Deep tunnelling of CD₃ in (E)-1,3-pentadiene

The CD₃ group of (E)-1,3-pentadiene (SMILES C=C/C=C/C), with the dihedral C–C–C–C near 180°, turns about its C–C bond. In cm⁻¹, on 2π-periodic functions,

H = −3.55 d²/dφ² + V, V = 650(1 − cos 3φ)/2 − 8(1 − cos 6φ)/2.

V was fitted to MP2/def2-TZVP energies along a relaxed scan, and F = 3.55 comes from the reduced moment of inertia; the rounded numbers define H.

The ground state, of energy E₀, has period 2π/3. The lowest level whose state gains a phase exp(2πi/3) over that angle lies higher by δ. Bound δ without subtracting two energies. All claims are about this model, not about experiment.

Bounds on E₀, δ and the integrals M and R are rounded outwards (lower ones down, upper ones up), but the tabulated q± and ψ± to the nearest. Ratios, percentages and bounds on δ come from the printed numbers.

Put θ = 3φ, let ψ be the ground state, and write M = ∫ψ² dθ and R = ∫ψ⁻² dθ over one period. Write the other state as fψ, with f(θ + 2π) = exp(2πi/3)f(θ). Then δ = min 31.95∫ψ²|f′|²/∫ψ²|f|². Over any period f changes by √3|f|, so by Cauchy–Schwarz 3|f|² ≤ R∫ψ²|f′|², and δ ≥ 95.85/(MR). Since 4·8 < 650, V rises all the way from θ = 0 to π, and ψ falls. Now try f = 1 + (exp(2πi/3) − 1)t, with t(θ) = R⁻¹∫₀^θ ψ⁻². It has |f|² = 1 − 3t(1 − t), and ψ²t ≤ θ/R up to π, so ∫ψ²|f|² ≥ M − 3π²/R and δ ≤ 95.85/(MR − 3π²).

A rough E₀ is enough. With c = cos θ, exp(2.08c) has local energy 178.7715 − 258.544c + 146.2285c² ≥ 64.4, which is Barta's lower bound. The state cos^8(θ/2) has ⟨c⟩ = 8/9 and energy 31.95·8²/60 + 650/18 − 8·17/(9·10) ≈ 34.08 + 36.11 − 1.51. So 64.4 ≤ E₀ ≤ 68.7.

Start at the barrier top with ψ = 1, ψ′ = 0, and follow ψ″ = qψ, q = (V − E₀)/31.95, into the well. By Sturm's comparison a larger q makes ψ larger. On 4 steps of 45°, use q₊ = (max V − 64.4)/31.95 or q₋ = (min V − 68.7)/31.95, with values of ψ± at each step's end:

θ | V | q₋ | q₊ | ψ₋ | ψ₊
180° to 135° | 650.0 to 550.8 | 15.09 | 18.33 | 10.6 | 14.4
135° to 90° | 550.8 to 317.0 | 7.772 | 15.22 | 113 | 324
90° to 45° | 317.0 to 91.2 | 0.7039 | 7.906 | 404 | 3510
45° to 0° | 91.2 to 0.0 | −2.150 | 0.8385 | held | 12900

The first entries are cosh(3.885π/4) and cosh(4.281π/4). ψ₋ is held constant from the step on which it would turn down, since the true ψ keeps rising. Integrating exactly, M ≤ 2∫ψ₊² ≤ 1.14×10⁸ and R ≤ 2∫ψ₋⁻² ≤ 0.516, which already proves δ ≥ 1.62×10⁻⁶ cm⁻¹. The table refines the steps, and its starred rows use 68.489 ≤ E₀ ≤ 68.49, from 11 plane waves and a Schur complement.

steps | M | R | δ | upper/lower | time
4 | [369000, 1.14×10⁸] | [0.467, 0.516] | [1.62×10⁻⁶, 0.000557] | 340 | 1 ms
20 | [5190000, 1.76×10⁷] | [0.4681, 0.4730] | [1.15×10⁻⁵, 3.95×10⁻⁵] | 3.4 | 2 ms
100 | [8110000, 1.15×10⁷] | [0.4688, 0.4712] | [1.76×10⁻⁵, 2.53×10⁻⁵] | 1.44 | 10 ms
500 | [8850000, 1.06×10⁷] | [0.4690, 0.4709] | [1.92×10⁻⁵, 2.31×10⁻⁵] | 1.20 | 40 ms
2500 | [9010000, 1.04×10⁷] | [0.4690, 0.4709] | [1.95×10⁻⁵, 2.27×10⁻⁵] | 1.16 | 200 ms
2500* | [9068000, 9149000] | [0.470731, 0.470754] | [2.225×10⁻⁵, 2.246×10⁻⁵] | 1.0094 | 200 ms
20000* | [9103000, 9114000] | [0.4707409, 0.4707440] | [2.2340×10⁻⁵, 2.2369×10⁻⁵] | 1.0013 | 1.3 s

At 2500 steps the rough E₀ accounts for 94% of ln(upper/lower). In the end E₀ is known to 0.001 cm⁻¹ and δ to 2.9×10⁻⁸, or 0.13% of itself; subtraction would need both levels to 10 digits (uncertified, it gives 2.2355×10⁻⁵). Half a tunnelling period of the CD₃ group in (E)-1,3-pentadiene is about 7.5×10⁻⁷ s. Mathieu's deep-well formula 191.7·√(2/π)·s^(3/4)·exp(−4√s), with s = 650/31.95 ≈ 20.3443 and the term −8(1 − cos 6φ)/2 ignored, gives 2.14×10⁻⁵, or 0.958 times the lower bound.

Gaps and ratios use the printed bounds unless stated. Intermediate decimals and uncertified values are each rounded from full precision. The final bounds are the row with 20000 steps, and the worked staircase is the first row.